Order of two Bloch levels at M in a hexagonal lattice with space group P3̄

A particle in the infinite continuum has H = −∇² + V, with

V = 0.3 C₁ − 0.1 C₂
C₁ = cos(x + z) + cos(y − z) + cos(x − y − z)
C₂ = cos(2x − y + z) + cos(x − 2y − z) + cos(x + y − z)

The coordinates are the phases bᵢ·r of the cell's reciprocal basis, so ∇² = ∂x² + ∂x∂y + ∂y² + 0.5∂z², with energies in units of ħ²b₁²/2m. Reciprocal vectors G = (h, j, l) have integer entries, and |G|² = h² + hj + j² + 0.5l².

At Bloch vector k = (1/2, 0, 0), sector A is odd under (x, y, z) → (−x, −y, −z). Sector B is even under (−x, −y, −z). Bound their lowest levels, E_A and E_B, and Δ = E_B − E_A.

Bounds are rounded outwards (lower ones down, upper ones up). Percentages, and bounds on Δ for this V, come from the printed numbers.

Term by term V ≥ −(0.3×3 + 0.1×3) = −1.2, and subdividing the cell proves V ≥ v = −1.09.

Sector A has symmetrized waves of kinetic energy 0.25, 0.75, 0.75, …, of which 22 are needed.

function | kinetic energy t | mean square
f₁ = sin(x/2) | 0.25 | 1/2
f₂ = sin(x/2 + z) | 0.75 | 1/2
f₃ = sin(x/2 − y + z) | 1.25 | 1/2
f₄ = sin(x/2 − y − z) | 1.25 | 1/2
f₅ = sin(3x/2 − y) | 1.75 | 1/2
f₆ = sin(x/2 + y) | 1.75 | 1/2
f₇ = sin(3x/2 − y + z) | 2.25 | 1/2
f₈ = sin(3x/2 − y − z) | 2.25 | 1/2
f₉ = sin(x/2 + y − z) | 2.25 | 1/2
f₁₀ = sin(3x/2 + z) | 2.75 | 1/2
f₁₁ = sin(x/2 − y + 2z) | 2.75 | 1/2
f₁₂ = sin(x/2 − y − 2z) | 2.75 | 1/2
f₁₃ = sin(3x/2 − 2y) | 3.25 | 1/2
f₁₄ = sin(3x/2 − 2y − z) | 3.75 | 1/2
f₁₅ = sin(x/2 + y − 2z) | 3.75 | 1/2
f₁₆ = sin(x/2 − 2y − z) | 3.75 | 1/2
f₁₇ = sin(3x/2 + 2z) | 4.25 | 1/2
f₁₈ = sin(3x/2 + y) | 4.75 | 1/2
f₁₉ = sin(5x/2 − y + z) | 5.25 | 1/2
f₂₀ = sin(3x/2 + y − z) | 5.25 | 1/2
f₂₁ = sin(x/2 − 2y − 2z) | 5.25 | 1/2
f₂₂ = sin(5x/2 − y + 2z) | 6.75 | 1/2

C₁f₁ = −(1/2) f₂ + (1/2) f₃ − (1/2) f₄ + (1/2) f₈ + (1/2) f₉ + (1/2) f₁₀
C₂f₁ = −(1/2) f₇ − (1/2) f₉ + (1/2) f₁₄ − (1/2) f₁₆ + (1/2) f₁₉ + (1/2) f₂₀
Vf₁ = −0.15 f₂ + 0.15 f₃ − 0.15 f₄ + 0.05 f₇ + 0.15 f₈ + 0.2 f₉ + 0.15 f₁₀ − 0.05 f₁₄ + 0.05 f₁₆ − 0.05 f₁₉ − 0.05 f₂₀
C₁f₂ = −(1/2) f₁ + (1/2) f₅ + (1/2) f₆ + (1/2) f₁₁ − (1/2) f₁₂ + (1/2) f₁₇
C₂f₂ = −(1/2) f₅ + (1/2) f₁₃ − (1/2) f₁₅ + (1/2) f₁₈ − (1/2) f₂₁ + (1/2) f₂₂
Vf₂ = −0.15 f₁ + 0.2 f₅ + 0.15 f₆ + 0.15 f₁₁ − 0.15 f₁₂ − 0.05 f₁₃ + 0.05 f₁₅ + 0.15 f₁₇ − 0.05 f₁₈ + 0.05 f₂₁ − 0.05 f₂₂

So f₁ has energy θ = 0.25, and squared couplings (after normalization) w₂ = 0.15² = 0.0225, w₃ = 0.15² = 0.0225, w₄ = 0.15² = 0.0225, w₇ = 0.05² = 0.0025, w₈ = 0.15² = 0.0225, w₉ = 0.2² = 0.04, w₁₀ = 0.15² = 0.0225, w₁₄ = 0.05² = 0.0025, w₁₆ = 0.05² = 0.0025, w₁₉ = 0.05² = 0.0025 and w₂₀ = 0.05² = 0.0025. Orthogonal to f₁ and f₂, H ≥ t + v ≥ 0.75 − 1.09 = −0.34. So E = −0.341 is a lower bound if the Schur complement of H − E on f₁ and f₂ is nonnegative. Each other function lowers that by at most the product of its couplings over t + v − E, which leaves 1/2 × [[a, b], [b, c]], with
a = 0.591 − 0.045/0.501 − 0.065/1.501 − 0.0225/2.001 − 0.005/3.001 − 0.005/4.501 ≥ 0.4438
c = 1.091 − 0.0625/1.001 − 0.045/2.001 − 0.0025/2.501 − 0.0025/3.001 − 0.0225/3.501 − 0.0025/4.001 − 0.0025/4.501 − 0.0025/6.001 ≥ 0.9962
b = −0.15
As a > 0 and ac ≥ b², E_A ≥ −0.341. From above, f₁ + u f₂ has energy (0.25 − 0.3 u + 0.75 u²)/(1 + u²), and u = 0.28 gives E_A ≤ 0.209.

Sector B starts at t = 0.25, 0.75, 0.75, …, of which 22 are needed.

function | t | mean square
g₁ = cos(x/2) | 0.25 | 1/2
g₂ = cos(x/2 + z) | 0.75 | 1/2
g₃ = cos(x/2 − y + z) | 1.25 | 1/2
g₄ = cos(x/2 − y − z) | 1.25 | 1/2
g₅ = cos(3x/2 − y) | 1.75 | 1/2
g₆ = cos(x/2 + y) | 1.75 | 1/2
g₇ = cos(3x/2 − y + z) | 2.25 | 1/2
g₈ = cos(3x/2 − y − z) | 2.25 | 1/2
g₉ = cos(x/2 + y − z) | 2.25 | 1/2
g₁₀ = cos(3x/2 + z) | 2.75 | 1/2
g₁₁ = cos(x/2 − y + 2z) | 2.75 | 1/2
g₁₂ = cos(x/2 − y − 2z) | 2.75 | 1/2
g₁₃ = cos(3x/2 − 2y) | 3.25 | 1/2
g₁₄ = cos(3x/2 − 2y − z) | 3.75 | 1/2
g₁₅ = cos(x/2 + y − 2z) | 3.75 | 1/2
g₁₆ = cos(x/2 − 2y − z) | 3.75 | 1/2
g₁₇ = cos(3x/2 + 2z) | 4.25 | 1/2
g₁₈ = cos(3x/2 + y) | 4.75 | 1/2
g₁₉ = cos(5x/2 − y + z) | 5.25 | 1/2
g₂₀ = cos(3x/2 + y − z) | 5.25 | 1/2
g₂₁ = cos(x/2 − 2y − 2z) | 5.25 | 1/2
g₂₂ = cos(5x/2 − y + 2z) | 6.75 | 1/2

C₁g₁ = (1/2) g₂ + (1/2) g₃ + (1/2) g₄ + (1/2) g₈ + (1/2) g₉ + (1/2) g₁₀
C₂g₁ = (1/2) g₇ + (1/2) g₉ + (1/2) g₁₄ + (1/2) g₁₆ + (1/2) g₁₉ + (1/2) g₂₀
Vg₁ = 0.15 g₂ + 0.15 g₃ + 0.15 g₄ − 0.05 g₇ + 0.15 g₈ + 0.1 g₉ + 0.15 g₁₀ − 0.05 g₁₄ − 0.05 g₁₆ − 0.05 g₁₉ − 0.05 g₂₀
C₁g₂ = (1/2) g₁ + (1/2) g₅ + (1/2) g₆ + (1/2) g₁₁ + (1/2) g₁₂ + (1/2) g₁₇
C₂g₂ = (1/2) g₅ + (1/2) g₁₃ + (1/2) g₁₅ + (1/2) g₁₈ + (1/2) g₂₁ + (1/2) g₂₂
Vg₂ = 0.15 g₁ + 0.1 g₅ + 0.15 g₆ + 0.15 g₁₁ + 0.15 g₁₂ − 0.05 g₁₃ − 0.05 g₁₅ + 0.15 g₁₇ − 0.05 g₁₈ − 0.05 g₂₁ − 0.05 g₂₂

Here θ = 0.25, and w₂ = 0.15² = 0.0225, w₃ = 0.15² = 0.0225, w₄ = 0.15² = 0.0225, w₇ = 0.05² = 0.0025, w₈ = 0.15² = 0.0225, w₉ = 0.1² = 0.01, w₁₀ = 0.15² = 0.0225, w₁₄ = 0.05² = 0.0025, w₁₆ = 0.05² = 0.0025, w₁₉ = 0.05² = 0.0025 and w₂₀ = 0.05² = 0.0025. Keeping g₁ and g₂, with E = −0.341 below 0.75 − 1.09:
a = 0.591 − 0.045/0.501 − 0.035/1.501 − 0.0225/2.001 − 0.005/3.001 − 0.005/4.501 ≥ 0.4638
c = 1.091 − 0.0325/1.001 − 0.045/2.001 − 0.0025/2.501 − 0.0025/3.001 − 0.0225/3.501 − 0.0025/4.001 − 0.0025/4.501 − 0.0025/6.001 ≥ 1.0261
b = 0.15
As a > 0 and ac ≥ b², E_B ≥ −0.341. From above, g₁ + u g₂ has energy (0.25 + 0.3 u + 0.75 u²)/(1 + u²), and u = −0.28 gives E_B ≤ 0.209.

So far −0.55 ≤ Δ ≤ 0.55, which leaves the order open. Now let P project on a sector's n functions of least kinetic energy, listed above or not. Ritz's upper bound ignores the rest. Schur's lower bound keeps the couplings to them, but lowers V to −1.09 among them. Aronszajn's lowers W = V + 1.09 ≥ 0 to WP(PWP)⁻¹PW, and also bounds the second level, which Temple's inequality needs.

sector | n | Ritz (upper) | Schur | Aronszajn | Temple | (upper − best lower)/splitting | time
A | 1 | 0.25 | −0.39 | −0.36 | no bound | 3560% | 4 ms
A | 4 | 0.21 | −0.06 | −0.03 | no bound | 1401% | 4 ms
A | 15 | 0.136 | 0.111 | 0.113 | 0.050 | 134% | 6 ms
A | 35 | 0.1216 | 0.1195 | 0.1196 | 0.1070 | 12% | 10 ms
A | 77 | 0.120004 | 0.119950 | 0.119951 | 0.119261 | 0.31% | 22 ms
A | 170 | 0.11995662 | 0.11995623 | 0.11995623 | 0.11994741 | 0.0023% | 74 ms
A | 228 | 0.11995633 | 0.11995625 | 0.11995625 | 0.11995451 | 0.00047% | 0.1 s
B | 1 | 0.25 | −0.39 | −0.36 | no bound | 3560% | 5 ms
B | 4 | 0.21 | −0.05 | −0.02 | no bound | 1342% | 5 ms
B | 15 | 0.151 | 0.129 | 0.130 | −0.007 | 123% | 8 ms
B | 35 | 0.1384 | 0.1367 | 0.1368 | 0.1125 | 9.3% | 12 ms
B | 77 | 0.137129 | 0.137087 | 0.137087 | 0.135882 | 0.25% | 26 ms
B | 170 | 0.13709212 | 0.13709185 | 0.13709185 | 0.13707875 | 0.0016% | 0.1 s

Hence 0.01713552 ≤ Δ ≤ 0.01713587, and A is lower. Among all the levels at this k (uncertified), E_A is band 1 and E_B is band 2.

First-order perturbation theory gives Δ = 0, missing the splitting. Second order gives 0.25 − 0.0225/0.5 − 0.045/1 − 0.065/2 − 0.0225/2.5 − 0.005/3.5 − 0.005/5 ≈ 0.1161 for A, which is provably too low, by about 23% of |Δ|. For B it gives 0.25 − 0.0225/0.5 − 0.045/1 − 0.035/2 − 0.0225/2.5 − 0.005/3.5 − 0.005/5 ≈ 0.1311, which is provably too low, by about 35% of |Δ|.

By Hellmann–Feynman, ⟨C⟩ is a level's slope in that term's amplitude. Every term has mean 0 in f₁ and g₁. The means in the converged states are uncertified.

term | mean in state A | in state B
C₁ | −0.78 | −0.71
C₂ | 0.19 | 0.03

Removing any one term leaves a proved |Δ| ≤ 0.000001.